Which rows of the Q and G conditions a lower bound can do without

Example 1: NF⁺ at 1.04 Å (doublet), in 6-31G*

NF⁺, with its nuclei 1.04 Å apart along z. We keep 11 electrons in 26 localized ROHF/6-31G* orbitals of the doublet, and freeze 4 core electrons. Filled in Hartree–Fock: 1 = sp(N), 2 = σ(N–F), 3 = πx(N–F), 4 = πy(N–F), 5 = sp(F). Half filled: 6 = πx*(N–F). Empty: 7 = πy*(N–F), 8 = σ*(N–F). Outer (empty, and beyond the valence shells): 9–17 = s, px, py, pz, dxy, dyz, dz², dxz, dx²−y² on N; 18–26 = s, px, py, pz, dxy, dyz, dz², dxz, dx²−y² on F.

H is the Hamiltonian in these orbitals, defined by its integrals rounded to doubles, and E₀ is its lowest doublet energy, in this finite basis and not the continuum. Energies are in millihartree, measured from the Hartree–Fock energy, rounded to −153.28061 hartree. Hartree–Fock means the solution that our iterations reach, which need not be the lowest. Bounds are proved, rounding errors included, and other numbers are only computed. The bounds are rounded outwards, and the windows between them come from the printed numbers, as do percentages. A solve can stop short of its optimum, usually by under 0.1 millihartree, so two solves of the same program can differ slightly.

A lower bound L comes from a semidefinite program that writes H − L as a sum of squares, plus terms that vanish at this electron number and spin. The P, Q and G conditions supply the squares O†O in which O is a sum of terms a_p a_q (P), of terms a†_p a†_q (Q), or of terms a†_p a_q and a constant (G). The T2′ condition supplies (C + u)†(C + u) + (C + v)(C + v)†, whose three-body parts cancel. Here C is a sum of cubic terms a†_p a_q a_r, and u and v are sums of single annihilators. We take the state with S_z = S, and use the terms of T2′ that change S_z by ½. The dual program minimizes the energy over one- and two-electron density matrices that give the vanishing terms a zero mean and no allowed square a negative one. No real state need have these relaxed density matrices. A square's mean is a quadratic form in its coefficients, so each condition says that this form's matrix has no negative eigenvalue. To write it, we normal-order the terms with respect to Hartree–Fock, and count distinct products of spin-orbital operators as orthonormal.

An upper bound comes from a trial state, for which we try two or more choices of orbitals and starting point, suggested by a rough solve with T2′, and keep the most promising. Apart from the bound, we compute the state's second-order perturbation correction, from a random sample of its terms if there are too many to sum.

A selected-CI trial state of about 500,000 determinants in localized orbitals gives E₀ ≤ −293.1, and second-order perturbation theory would lower its energy by 1.3. P, Q and G give E₀ ≥ −378.6, so the window between the bounds is 85.5 wide.

We also impose T2′ on the 3968 index triples pqr with at most one outer index, and keep it throughout this search. Then E₀ ≥ −317.5, a window of 24.4.

Each of P, Q and G splits into blocks by the spin of O, with a row for each of its orthonormal two-operator terms. The table describes an optimal certificate, apart from its T2′ squares. A block's weight is the sum of its squared coefficients, its rank counts the orthogonal squares that weigh over 1 millihartree, and its slack is the mean of its squares in the trial state. With T2′, the ranks can depend on how many squares our solver starts with, and need not be what the optimum requires.
block | rows | rank | weight | slack
same-spin P | 650 | 359 | 20000 | 0.8
opposite-spin P | 676 | 368 | 37000 | 1.7
same-spin Q | 650 | 1 | 9.7 | 0.0
opposite-spin Q | 676 | 10 | 2500 | 1.0
spin-conserving G | 1352 | 119 | 20000 | 6.4
spin-flip G | 1352 | 61 | 1500 | 0.2

We now remove rows from Q and G, to make the program smaller. We sort the orbitals into classes: c = 1, 4, 7 (most correlated, with an occupation in the trial state more than 0.04 from Hartree–Fock's); f = 2, 3, 5 (other filled); h = 6 (half filled); e = 8 (other empty valence); o = 9–26 (outer). The rows c†o of G are the terms a†_p a_q with p in c and q in o, the rows c†o† of Q are the terms a†_p a†_q, and ∗ is any orbital. Each round tries several removals, solves each roughly to find its loss, and keeps the one that loses least per row. We then solve that one accurately, so its bound can differ a little from what the loss suggests. Before solving, we find the rows' weight in the present certificate, and their deletion cost: the mean that the squares would have at the relaxed density matrices, where they now vanish, if we just deleted those terms.

A round's candidates are all such sets of rows, each within one block, that hold over 3.5% of the rows left in Q and G, counting as one any that would remove the same pairs of orbitals from the same block. If we have more than eight to choose from, we try the four with the lowest value of (deletion cost + 0.01 × weight + 0.3)/rows^1.5, and four others at random. We leave out of the tables any whose solve doesn't converge. We stop after 11 rounds, or sooner if our losses reach half the window of P, Q and G, or if a round has fewer than four removals to compare.

Round 1, with 4030 rows of Q and G. We try 8 of the 26 candidates.
removal | rows | weight | deletion cost
(a) o†o† from same-spin Q | 306 | 0.0 | 0.00
(b) o†∗† from same-spin Q | 594 | 0.8 | 0.01
(c) ∗†∗† from same-spin Q | 650 | 9.7 | 0.00
(d) c†∗ from spin-conserving G | 156 | 5400 | 42.9
(e) ∗†c from spin-conserving G | 156 | 940 | 58.0
(f) f†∗ from spin-flip G | 156 | 920 | 0.54
(g) o†o from spin-flip G | 648 | 140 | 0.26
(h) o†∗ from spin-flip G | 936 | 140 | 0.57
Losses (here and below, from the unrounded bounds), smallest first: (a) 0.00, (b) 0.00, (c) 0.00, (f) 0.07, (g) 0.07, (h) 0.07, (d) 32.2, (e) 32.9.
We remove (a), which leaves E₀ ≥ −317.5, a window of 24.4.

Round 2, with 3724 rows of Q and G. We try 8 of the 25 candidates.
removal | rows | weight | deletion cost
(a) c†∗† from same-spin Q | 144 | 3.9 | 0.00
(b) o†∗† from same-spin Q | 288 | 0.7 | 0.01
(c) ∗†∗† from same-spin Q | 344 | 9.0 | 0.00
(d) f†∗† from opposite-spin Q | 147 | 2100 | 8.6
(e) ∗†f from spin-conserving G | 156 | 850 | 71.1
(f) o†o from spin-flip G | 648 | 140 | 0.26
(g) o†∗ from spin-flip G | 936 | 140 | 0.57
(h) ∗†o from spin-flip G | 936 | 1400 | 0.63
Losses, smallest first: (c) 0.00, (a) 0.00, (b) 0.00, (f) 0.07, (g) 0.07, (h) 0.07, (d) 2.4, (e) 28.9.
We remove (c), which leaves E₀ ≥ −317.5, a window of 24.4.

Round 3, with 3380 rows of Q and G. We try 8 of the 21 candidates.
removal | rows | weight | deletion cost
(a) c†∗† from opposite-spin Q | 147 | 830 | 2.9
(b) ∗†∗† from opposite-spin Q | 676 | 2500 | 0.00
(c) ∗†∗ from spin-conserving G | 1352 | 20000 | 1.2
(d) o†o from spin-flip G | 648 | 140 | 0.26
(e) o†∗ from spin-flip G | 936 | 140 | 0.56
(f) ∗†c from spin-flip G | 156 | 17 | 0.29
(g) ∗†o from spin-flip G | 936 | 1400 | 0.63
(h) ∗†∗ from spin-flip G | 1352 | 1500 | 0.00
Losses, smallest first: (f) 0.05, (h) 0.07, (d) 0.07, (e) 0.07, (g) 0.07, (a) 1.7, (b) 2.7, (c) 53.4.
We remove (h), which leaves E₀ ≥ −317.6, a window of 24.5.

Round 4, with 2028 rows of Q and G. We try 8 of the 19 candidates.
removal | rows | weight | deletion cost
(a) c†o† from opposite-spin Q | 108 | 3.9 | 0.99
(b) f†o† from opposite-spin Q | 108 | 8.1 | 0.10
(c) o†o† from opposite-spin Q | 324 | 5.0 | 5.0
(d) o†∗† from opposite-spin Q | 612 | 19 | 7.7
(e) c†o from spin-conserving G | 108 | 4600 | 11.5
(f) f†o from spin-conserving G | 108 | 8300 | 19.0
(g) o†∗ from spin-conserving G | 936 | 3600 | 69.1
(h) ∗†c from spin-conserving G | 156 | 940 | 58.1
Losses, smallest first: (b) 0.10, (a) 0.89, (c) 2.8, (d) 2.8, (e) 13.5, (f) 15.2, (h) 34.6, (g) 57.5.
We remove (b), which leaves E₀ ≥ −317.7, a window of 24.6.

Round 5, with 1920 rows of Q and G. We try 8 of the 17 candidates.
removal | rows | weight | deletion cost
(a) c†o† from opposite-spin Q | 108 | 3.4 | 0.96
(b) c†∗† from opposite-spin Q | 147 | 820 | 2.8
(c) o†o† from opposite-spin Q | 324 | 5.0 | 4.9
(d) o†∗† from opposite-spin Q | 504 | 10 | 7.4
(e) ∗†∗† from opposite-spin Q | 568 | 2400 | 0.00
(f) f†∗ from spin-conserving G | 156 | 10000 | 57.4
(g) ∗†c from spin-conserving G | 156 | 940 | 58.0
(h) ∗†∗ from spin-conserving G | 1352 | 21000 | 1.2
Losses, smallest first: (a) 0.84, (b) 1.7, (e) 2.7, (c) 2.7, (d) 2.7, (f) 29.5, (g) 34.6, (h) 58.4.
We remove (e), which leaves E₀ ≥ −320.4, a window of 27.3.

Round 6, with 1352 rows of Q and G. We try 8 of the 16 candidates.
removal | rows | weight | deletion cost
(a) c†∗ from spin-conserving G | 156 | 5800 | 42.4
(b) f†∗ from spin-conserving G | 156 | 12000 | 57.0
(c) e†∗ from spin-conserving G | 52 | 600 | 17.1
(d) o†f from spin-conserving G | 108 | 29 | 29.1
(e) o†o from spin-conserving G | 648 | 3600 | 13.9
(f) o†∗ from spin-conserving G | 936 | 3700 | 68.9
(g) ∗†o from spin-conserving G | 936 | 20000 | 63.3
(h) ∗†∗ from spin-conserving G | 1352 | 23000 | 1.1
Losses, smallest first: (c) 12.9, (d) 16.4, (b) 29.8, (a) 35.4, (e) 51.9, (f) 57.4, (h) 58.1, (g) 58.1.
We remove (h), which leaves E₀ ≥ −378.5, a window of 85.4.

In all, removing 100% of the rows of Q and G has taken the window from 24.4 to 85.4.

Example 2: OF at 2.70 Å (doublet), in 6-31G*

The definitions and methods carry over from above, with every symbol now referring to this example.

OF, with its nuclei 2.70 Å apart along z. We keep 13 electrons in 26 localized ROHF/6-31G* orbitals of the doublet, and freeze 4 core electrons. Filled in Hartree–Fock: 1 = s(O), 2 = px(O), 3 = σ(O–F), 4 = s(F), 5 = py(F), 6 = px(F). Half filled: 7 = py(O). Empty: 8 = σ*(O–F). Outer (empty, and beyond the valence shells): 9–17 = s, px, py, pz, dxy, dyz, dz², dxz, dx²−y² on O; 18–26 = s, px, py, pz, dxy, dyz, dz², dxz, dx²−y² on F.

Energies are in millihartree, measured from the Hartree–Fock energy, rounded to −173.85579 hartree.

We take the state with S_z = S.

A selected-CI trial state of about 1 million determinants in atom-centred orbitals gives E₀ ≤ −537.3, and second-order perturbation theory would lower its energy by 0.16. P, Q and G give E₀ ≥ −640.9, so the window between the bounds is 103.6 wide.

The table describes an optimal certificate.
block | rows | rank | weight | slack
same-spin P | 650 | 290 | 44000 | 8.6
opposite-spin P | 676 | 308 | 46000 | 20.5
same-spin Q | 650 | 5 | 27 | 0.5
opposite-spin Q | 676 | 36 | 3000 | 11.0
spin-conserving G | 1352 | 201 | 51000 | 45.0
spin-flip G | 1352 | 157 | 18000 | 17.9

We now remove rows from Q and G, to make the program smaller. We sort the orbitals into classes: n = 1, 2, 4–6 (filled, on one atom); f = 3 (other filled); h = 7 (half filled); e = 8 (empty valence); o = 9–26 (outer). The rows n†o of G are the terms a†_p a_q with p in n and q in o, the rows n†o† of Q are the terms a†_p a†_q, and ∗ is any orbital.

With P, Q and G alone, we pass over any candidate that has 30% or more of the weight that Q and G began with.

Round 1, with 4030 rows of Q and G. We try 8 of the 26 candidates.
removal | rows | weight | deletion cost
(a) n†o† from same-spin Q | 180 | 0.1 | 0.00
(b) o†o† from same-spin Q | 306 | 0.0 | 0.00
(c) o†∗† from same-spin Q | 594 | 0.2 | 0.02
(d) ∗†∗† from same-spin Q | 650 | 27 | 0.00
(e) n†∗† from opposite-spin Q | 235 | 2600 | 12.6
(f) ∗†n from spin-conserving G | 260 | 3200 | 268
(g) n†o from spin-flip G | 180 | 8900 | 17.8
(h) o†∗ from spin-flip G | 936 | 3400 | 17.2
Losses (here and below, from the unrounded bounds), smallest first: (b) 0.01, (a) 0.01, (c) 0.02, (d) 0.39, (g) 10.5, (h) 15.3, (e) 88.6, (f) 4340.
We remove (b), which leaves E₀ ≥ −640.9, a window of 103.6.

Round 2, with 3724 rows of Q and G. We try 8 of the 25 candidates.
removal | rows | weight | deletion cost
(a) n†o† from same-spin Q | 180 | 0.1 | 0.00
(b) n†∗† from same-spin Q | 230 | 18 | 0.03
(c) o†∗† from same-spin Q | 288 | 0.2 | 0.01
(d) ∗†∗† from same-spin Q | 344 | 24 | 0.00
(e) n†o† from opposite-spin Q | 180 | 59 | 4.1
(f) o†o† from opposite-spin Q | 324 | 12 | 12.3
(g) ∗†∗† from opposite-spin Q | 676 | 3000 | 0.00
(h) o†o from spin-conserving G | 648 | 9900 | 47.6
Losses, smallest first: (a) 0.00, (c) 0.01, (b) 0.18, (d) 0.36, (e) 3.7, (f) 8.6, (g) 108, (h) 3630.
We remove (a), which leaves E₀ ≥ −640.9, a window of 103.6.

Round 3, with 3544 rows of Q and G. We try 8 of the 22 candidates.
removal | rows | weight | deletion cost
(a) ∗†∗† from same-spin Q | 164 | 23 | 0.00
(b) o†∗† from opposite-spin Q | 612 | 89 | 20.0
(c) ∗†∗† from opposite-spin Q | 676 | 2900 | 0.00
(d) n†o from spin-flip G | 180 | 8900 | 17.9
(e) n†∗ from spin-flip G | 260 | 10000 | 19.6
(f) o†o from spin-flip G | 648 | 3300 | 3.1
(g) o†∗ from spin-flip G | 936 | 3400 | 17.3
(h) ∗†o from spin-flip G | 936 | 17000 | 28.5
Losses, smallest first: (a) 0.36, (f) 5.2, (d) 10.5, (b) 12.3, (e) 14.9, (g) 15.3, (h) 18.2, (c) 108.
We remove (a), which leaves E₀ ≥ −641.3, a window of 104.0.

Round 4, with 3380 rows of Q and G. We try 8 of the 21 candidates.
removal | rows | weight | deletion cost
(a) n†o† from opposite-spin Q | 180 | 60 | 4.1
(b) o†∗† from opposite-spin Q | 612 | 90 | 20.1
(c) ∗†∗† from opposite-spin Q | 676 | 3000 | 0.00
(d) o†n from spin-conserving G | 180 | 150 | 120
(e) o†o from spin-conserving G | 648 | 9900 | 47.6
(f) o†n from spin-flip G | 180 | 13 | 10.7
(g) o†∗ from spin-flip G | 936 | 3400 | 17.2
(h) ∗†o from spin-flip G | 936 | 17000 | 28.5
Losses, smallest first: (a) 3.7, (f) 6.8, (b) 12.3, (g) 15.2, (h) 18.2, (c) 122, (d) 445, (e) 3630.
We remove (g), which leaves E₀ ≥ −656.5, a window of 119.2.

Round 5, with 2444 rows of Q and G. We try 8 of the 17 candidates.
removal | rows | weight | deletion cost
(a) n†o† from opposite-spin Q | 180 | 65 | 4.5
(b) n†∗† from opposite-spin Q | 235 | 2600 | 14.3
(c) o†o† from opposite-spin Q | 324 | 14 | 13.7
(d) o†∗† from opposite-spin Q | 612 | 99 | 22.5
(e) ∗†∗† from opposite-spin Q | 676 | 3000 | 0.00
(f) o†o from spin-conserving G | 648 | 13000 | 46.5
(g) n†o from spin-flip G | 180 | 1700 | 1.8
(h) ∗†o from spin-flip G | 288 | 3000 | 4.1
Losses, smallest first: (g) 2.5, (h) 3.1, (a) 4.6, (c) 10.2, (d) 14.2, (b) 91.9, (e) 119, (f) 3770.
We remove (h), which leaves E₀ ≥ −659.6, a window of 122.3.

Round 6, with 2156 rows of Q and G. We try 8 of the 16 candidates.
removal | rows | weight | deletion cost
(a) n†∗† from opposite-spin Q | 235 | 2700 | 14.3
(b) o†o† from opposite-spin Q | 324 | 13 | 13.3
(c) o†∗† from opposite-spin Q | 612 | 120 | 23.0
(d) ∗†∗† from opposite-spin Q | 676 | 3100 | 0.00
(e) o†n from spin-conserving G | 180 | 160 | 135
(f) o†o from spin-conserving G | 648 | 13000 | 50.5
(g) ∗†n from spin-flip G | 80 | 220 | 2.6
(h) ∗†∗ from spin-flip G | 128 | 270 | 0.00
Losses, smallest first: (h) 0.20, (g) 0.20, (b) 11.3, (c) 16.0, (a) 105, (d) 131, (e) 465, (f) 3990.
We remove (h), which leaves E₀ ≥ −659.8, a window of 122.5.

Round 7, with 2028 rows of Q and G. We try 8 of the 13 candidates.
removal | rows | weight | deletion cost
(a) n†o† from opposite-spin Q | 180 | 83 | 4.9
(b) n†∗† from opposite-spin Q | 235 | 2700 | 14.1
(c) o†o† from opposite-spin Q | 324 | 13 | 13.2
(d) o†∗† from opposite-spin Q | 612 | 120 | 22.6
(e) ∗†∗† from opposite-spin Q | 676 | 3100 | 0.00
(f) o†n from spin-conserving G | 180 | 170 | 136
(g) o†∗ from spin-conserving G | 936 | 13000 | 279
(h) ∗†n from spin-conserving G | 260 | 4200 | 305
Losses, smallest first: (a) 5.1, (c) 11.3, (d) 15.9, (b) 115, (e) 141, (f) 467, (g) 5300, (h) 7160.
We remove (d), which leaves E₀ ≥ −675.7, a window of 138.4.

Round 8, with 1416 rows of Q and G. We try 8 of the 17 candidates.
removal | rows | weight | deletion cost
(a) n†∗† from opposite-spin Q | 55 | 1300 | 0.59
(b) ∗†∗† from opposite-spin Q | 64 | 1600 | 0.00
(c) h†∗ from spin-conserving G | 52 | 5300 | 55.7
(d) e†∗ from spin-conserving G | 52 | 6200 | 109
(e) o†n from spin-conserving G | 180 | 170 | 144
(f) o†o from spin-conserving G | 648 | 14000 | 57.3
(g) o†∗ from spin-conserving G | 936 | 14000 | 293
(h) ∗†e from spin-conserving G | 52 | 790 | 116
Losses, smallest first: (a) 101, (b) 125, (c) 303, (e) 527, (h) 797, (d) 1040, (f) 4580, (g) 7750.
We remove (a), which leaves E₀ ≥ −776.4, a window of 239.1.

In all, removing 66% of the rows of Q and G has taken the window from 103.6 to 239.1.

Example 3: triplet cyanocarbene with its C2–C3–H angle at 95°, in 6-31G

The definitions and methods carry over from above, with every symbol now referring to this example.

Triplet cyanocarbene (C₂HN, SMILES N#C[CH], with its heavy atoms numbered from the left), with its C2–C3–H angle set to 95°. Its nuclei are fixed at these points, in Å:
N −0.204 1.212 0
C2 −0.056 0.024 0
C3 0.102 −1.238 0
H 1.151 −1.199 0
We keep 14 electrons in 26 localized ROHF/6-31G orbitals of the triplet, and freeze 6 core electrons. Filled in Hartree–Fock: 1 = sp(N), 2 = σ(N–C2), 3 = πz(N–C2), 4 = π(N–C2), 5 = σ(C2–C3), 6 = σ(C3–H). Half filled: 7 = pz(N) − pz(C3), 8 = sp(C3). Empty: 9 = π*(N–C2), 10 = σ*(N–C2), 11 = πz*(N–C2–C3), 12 = σ*(C2–C3), 13 = σ*(C3–H). Outer (empty, and beyond the valence shells): 14–17 = s, px, py, pz on N; 18–21 = s, px, py, pz on C2; 22–25 = s, px, py, pz on C3; 26 = s on H.

H is the Hamiltonian in these orbitals, defined by its integrals rounded to doubles, and E₀ is its lowest triplet energy, in this finite basis and not the continuum. Energies are in millihartree, measured from the Hartree–Fock energy, rounded to −130.53650 hartree.

The T2′ condition supplies (C + u)†(C + u) + (C + v)(C + v)†, whose three-body parts cancel. Here C is a sum of cubic terms a†_p a_q a_r, and u and v are sums of single annihilators. We take the state with S_z = S, and use the terms of T2′ that change S_z by ½.

A selected-CI trial state of about 500,000 determinants in localized orbitals gives E₀ ≤ −291.7, and second-order perturbation theory would lower its energy by 4.0. P, Q and G give E₀ ≥ −378.4, so the window between the bounds is 86.7 wide.

We also impose T2′ on the 1664 index triples pqr with both annihilators occupied in the mean field, and keep it throughout this search. Then E₀ ≥ −347.3, a window of 55.6.

The table describes an optimal certificate, apart from its T2′ squares. With T2′, the ranks can depend on how many squares our solver starts with, and need not be what the optimum requires.
block | rows | rank | weight | slack
same-spin P | 650 | 298 | 12000 | 1.9
opposite-spin P | 676 | 340 | 18000 | 4.7
same-spin Q | 650 | 6 | 170 | 0.5
opposite-spin Q | 676 | 15 | 1200 | 2.6
spin-conserving G | 1352 | 203 | 21000 | 27.2
spin-flip G | 1352 | 143 | 4000 | 3.4

We now remove rows from Q and G, to make the program smaller. We sort the orbitals into classes: f = 1–6 (filled); h = 7, 8 (half filled); e = 9–13 (empty valence); o = 14–26 (outer). The rows f†o of G are the terms a†_p a_q with p in f and q in o, the rows f†o† of Q are the terms a†_p a†_q, and ∗ is any orbital.

Round 1, with 4030 rows of Q and G. We try 8 of the 32 candidates.
removal | rows | weight | deletion cost
(a) f†o† from same-spin Q | 156 | 5.5 | 0.08
(b) o†o† from same-spin Q | 156 | 0.0 | 0.00
(c) o†∗† from same-spin Q | 494 | 5.8 | 0.11
(d) ∗†∗† from same-spin Q | 650 | 170 | 0.00
(e) o†∗† from opposite-spin Q | 507 | 13 | 3.7
(f) ∗†∗† from opposite-spin Q | 676 | 1200 | 0.00
(g) ∗†∗ from spin-conserving G | 1352 | 21000 | 1.8
(h) o†∗ from spin-flip G | 676 | 450 | 2.4
Losses (here and below, from the unrounded bounds), smallest first: (b) 0.00, (a) 0.05, (c) 0.08, (d) 0.19, (h) 1.9, (e) 3.3, (f) 9.5, (g) 3490.
We remove (b), which leaves E₀ ≥ −347.2, a window of 55.5.

Round 2, with 3874 rows of Q and G. We try 8 of the 31 candidates.
removal | rows | weight | deletion cost
(a) f†o† from same-spin Q | 156 | 5.4 | 0.07
(b) o†∗† from same-spin Q | 338 | 5.7 | 0.10
(c) ∗†∗† from same-spin Q | 494 | 170 | 0.00
(d) f†o† from opposite-spin Q | 156 | 8.6 | 0.22
(e) o†∗ from spin-conserving G | 676 | 2900 | 62.8
(f) f†∗ from spin-flip G | 312 | 2500 | 7.7
(g) o†o from spin-flip G | 338 | 410 | 0.58
(h) ∗†f from spin-flip G | 312 | 500 | 6.0
Losses, smallest first: (a) 0.06, (b) 0.09, (c) 0.20, (d) 0.27, (g) 0.70, (h) 2.6, (f) 3.4, (e) 1110.
We remove (b), which leaves E₀ ≥ −347.3, a window of 55.6.

Round 3, with 3536 rows of Q and G. We try 8 of the 32 candidates.
removal | rows | weight | deletion cost
(a) ∗†∗† from same-spin Q | 156 | 99 | 0.00
(b) f†o† from opposite-spin Q | 156 | 8.4 | 0.22
(c) e†o† from opposite-spin Q | 130 | 1.1 | 1.1
(d) o†∗† from opposite-spin Q | 507 | 12 | 3.7
(e) o†e from spin-conserving G | 130 | 250 | 9.4
(f) o†f from spin-flip G | 156 | 1.3 | 1.2
(g) o†∗ from spin-flip G | 676 | 450 | 2.4
(h) ∗†o from spin-flip G | 676 | 2700 | 3.4
Losses, smallest first: (a) 0.11, (b) 0.27, (f) 0.58, (c) 1.0, (g) 2.0, (h) 3.0, (d) 3.3, (e) 31.2.
We remove (a), which leaves E₀ ≥ −347.4, a window of 55.7.

Round 4, with 3380 rows of Q and G. We try 8 of the 31 candidates.
removal | rows | weight | deletion cost
(a) f†o† from opposite-spin Q | 156 | 8.2 | 0.22
(b) o†∗† from opposite-spin Q | 507 | 12 | 3.7
(c) ∗†∗† from opposite-spin Q | 676 | 1200 | 0.00
(d) f†∗ from spin-flip G | 312 | 2600 | 8.2
(e) e†o from spin-flip G | 130 | 580 | 1.1
(f) o†∗ from spin-flip G | 676 | 460 | 2.4
(g) ∗†f from spin-flip G | 312 | 530 | 6.5
(h) ∗†o from spin-flip G | 676 | 2800 | 3.5
Losses, smallest first: (a) 0.27, (e) 1.2, (f) 2.0, (g) 2.8, (h) 3.1, (b) 3.3, (d) 3.6, (c) 9.5.
We remove (a), which leaves E₀ ≥ −347.7, a window of 56.0.

Round 5, with 3224 rows of Q and G. We try 8 of the 30 candidates.
removal | rows | weight | deletion cost
(a) o†∗† from opposite-spin Q | 351 | 4.0 | 3.4
(b) f†∗ from spin-flip G | 312 | 2700 | 8.2
(c) o†f from spin-flip G | 156 | 1.3 | 1.3
(d) o†o from spin-flip G | 338 | 420 | 0.60
(e) o†∗ from spin-flip G | 676 | 460 | 2.4
(f) ∗†f from spin-flip G | 312 | 530 | 6.6
(g) ∗†e from spin-flip G | 260 | 690 | 5.2
(h) ∗†∗ from spin-flip G | 1352 | 4100 | 0.00
Losses, smallest first: (c) 0.59, (d) 0.73, (e) 2.0, (f) 2.8, (g) 2.8, (a) 3.1, (b) 3.7, (h) 3.9.
We remove (d), which leaves E₀ ≥ −348.4, a window of 56.7.

Round 6, with 2886 rows of Q and G. We try 8 of the 33 candidates.
removal | rows | weight | deletion cost
(a) e†o† from opposite-spin Q | 130 | 1.1 | 1.1
(b) o†∗† from opposite-spin Q | 351 | 3.9 | 3.4
(c) o†f from spin-conserving G | 156 | 36 | 34.8
(d) o†∗ from spin-conserving G | 676 | 2900 | 63.3
(e) e†∗ from spin-flip G | 260 | 560 | 5.6
(f) o†f from spin-flip G | 156 | 1.3 | 1.3
(g) o†e from spin-flip G | 130 | 26 | 0.61
(h) o†∗ from spin-flip G | 338 | 29 | 1.9
Losses, smallest first: (g) 0.61, (f) 0.64, (a) 1.1, (h) 1.3, (e) 2.8, (b) 3.0, (c) 45.9, (d) 1580.
We remove (h), which leaves E₀ ≥ −349.7, a window of 58.0.

Round 7, with 2548 rows of Q and G. We try 8 of the 30 candidates.
removal | rows | weight | deletion cost
(a) e†o† from opposite-spin Q | 130 | 1.2 | 1.1
(b) e†∗† from opposite-spin Q | 235 | 93 | 14.4
(c) o†o† from opposite-spin Q | 169 | 2.0 | 2.0
(d) o†∗† from opposite-spin Q | 351 | 4.1 | 3.5
(e) ∗†∗† from opposite-spin Q | 520 | 1200 | 0.00
(f) e†∗ from spin-conserving G | 260 | 3500 | 163
(g) o†f from spin-conserving G | 156 | 36 | 34.9
(h) f†o from spin-flip G | 156 | 630 | 0.65
Losses, smallest first: (h) 0.84, (a) 1.1, (c) 2.0, (d) 3.2, (b) 9.5, (e) 9.6, (g) 46.1, (f) 2300.
We remove (h), which leaves E₀ ≥ −350.5, a window of 58.8.

Round 8, with 2392 rows of Q and G. We try 8 of the 29 candidates.
removal | rows | weight | deletion cost
(a) e†o† from opposite-spin Q | 130 | 1.2 | 1.1
(b) o†o† from opposite-spin Q | 169 | 2.0 | 2.0
(c) o†∗† from opposite-spin Q | 351 | 4.1 | 3.6
(d) h†∗ from spin-conserving G | 104 | 2000 | 26.1
(e) o†∗ from spin-conserving G | 676 | 3000 | 63.8
(f) ∗†f from spin-conserving G | 312 | 3000 | 211
(g) e†∗ from spin-flip G | 260 | 370 | 2.5
(h) ∗†∗ from spin-flip G | 520 | 1100 | 0.00
Losses, smallest first: (g) 1.0, (h) 1.1, (a) 1.2, (b) 2.0, (c) 3.2, (d) 186, (f) 1640, (e) 1900.
We remove (h), which leaves E₀ ≥ −351.6, a window of 59.9.

Round 9, with 1872 rows of Q and G. We try 8 of the 22 candidates.
removal | rows | weight | deletion cost
(a) e†o† from opposite-spin Q | 130 | 1.2 | 1.2
(b) o†o† from opposite-spin Q | 169 | 2.0 | 2.0
(c) o†∗† from opposite-spin Q | 351 | 4.2 | 3.6
(d) ∗†∗† from opposite-spin Q | 520 | 1300 | 0.00
(e) f†f from spin-conserving G | 72 | 2900 | 51.4
(f) f†o from spin-conserving G | 156 | 6900 | 28.4
(g) f†∗ from spin-conserving G | 312 | 14000 | 227
(h) o†o from spin-conserving G | 338 | 2700 | 12.7
Losses, smallest first: (a) 1.2, (b) 2.0, (c) 3.2, (d) 10.1, (f) 169, (e) 1200, (h) 1210, (g) 2660.
We remove (c), which leaves E₀ ≥ −354.9, a window of 63.2.

Round 10, with 1521 rows of Q and G. We try 8 of the 21 candidates.
removal | rows | weight | deletion cost
(a) f†e† from opposite-spin Q | 60 | 53 | 1.0
(b) f†∗† from opposite-spin Q | 120 | 670 | 9.8
(c) ∗†∗† from opposite-spin Q | 169 | 700 | 0.00
(d) f†∗ from spin-conserving G | 312 | 15000 | 234
(e) e†o from spin-conserving G | 130 | 2300 | 6.6
(f) o†e from spin-conserving G | 130 | 300 | 11.0
(g) o†∗ from spin-conserving G | 676 | 3200 | 66.1
(h) ∗†∗ from spin-conserving G | 1352 | 24000 | 1.9
Losses, smallest first: (a) 1.4, (b) 6.9, (c) 6.9, (f) 36.2, (e) 50.8, (g) 1900, (d) 2700, (h) 4850.
We remove (a), which leaves E₀ ≥ −356.3, a window of 64.6.

Round 11, with 1461 rows of Q and G. We try 8 of the 21 candidates.
removal | rows | weight | deletion cost
(a) f†∗† from opposite-spin Q | 60 | 530 | 10.1
(b) ∗†∗† from opposite-spin Q | 109 | 560 | 0.00
(c) o†h from spin-conserving G | 52 | 21 | 7.8
(d) o†o from spin-conserving G | 338 | 2800 | 13.5
(e) o†∗ from spin-conserving G | 676 | 3200 | 66.0
(f) ∗†h from spin-conserving G | 104 | 1200 | 30.8
(g) ∗†o from spin-conserving G | 676 | 14000 | 54.6
(h) ∗†∗ from spin-conserving G | 1352 | 24000 | 1.9
Losses, smallest first: (b) 5.5, (a) 5.5, (c) 10.4, (f) 127, (d) 1210, (e) 1900, (g) 1940, (h) 5210.
We remove (b), which leaves E₀ ≥ −361.8, a window of 70.1.

In all, removing 66% of the rows of Q and G has taken the window from 55.6 to 70.1.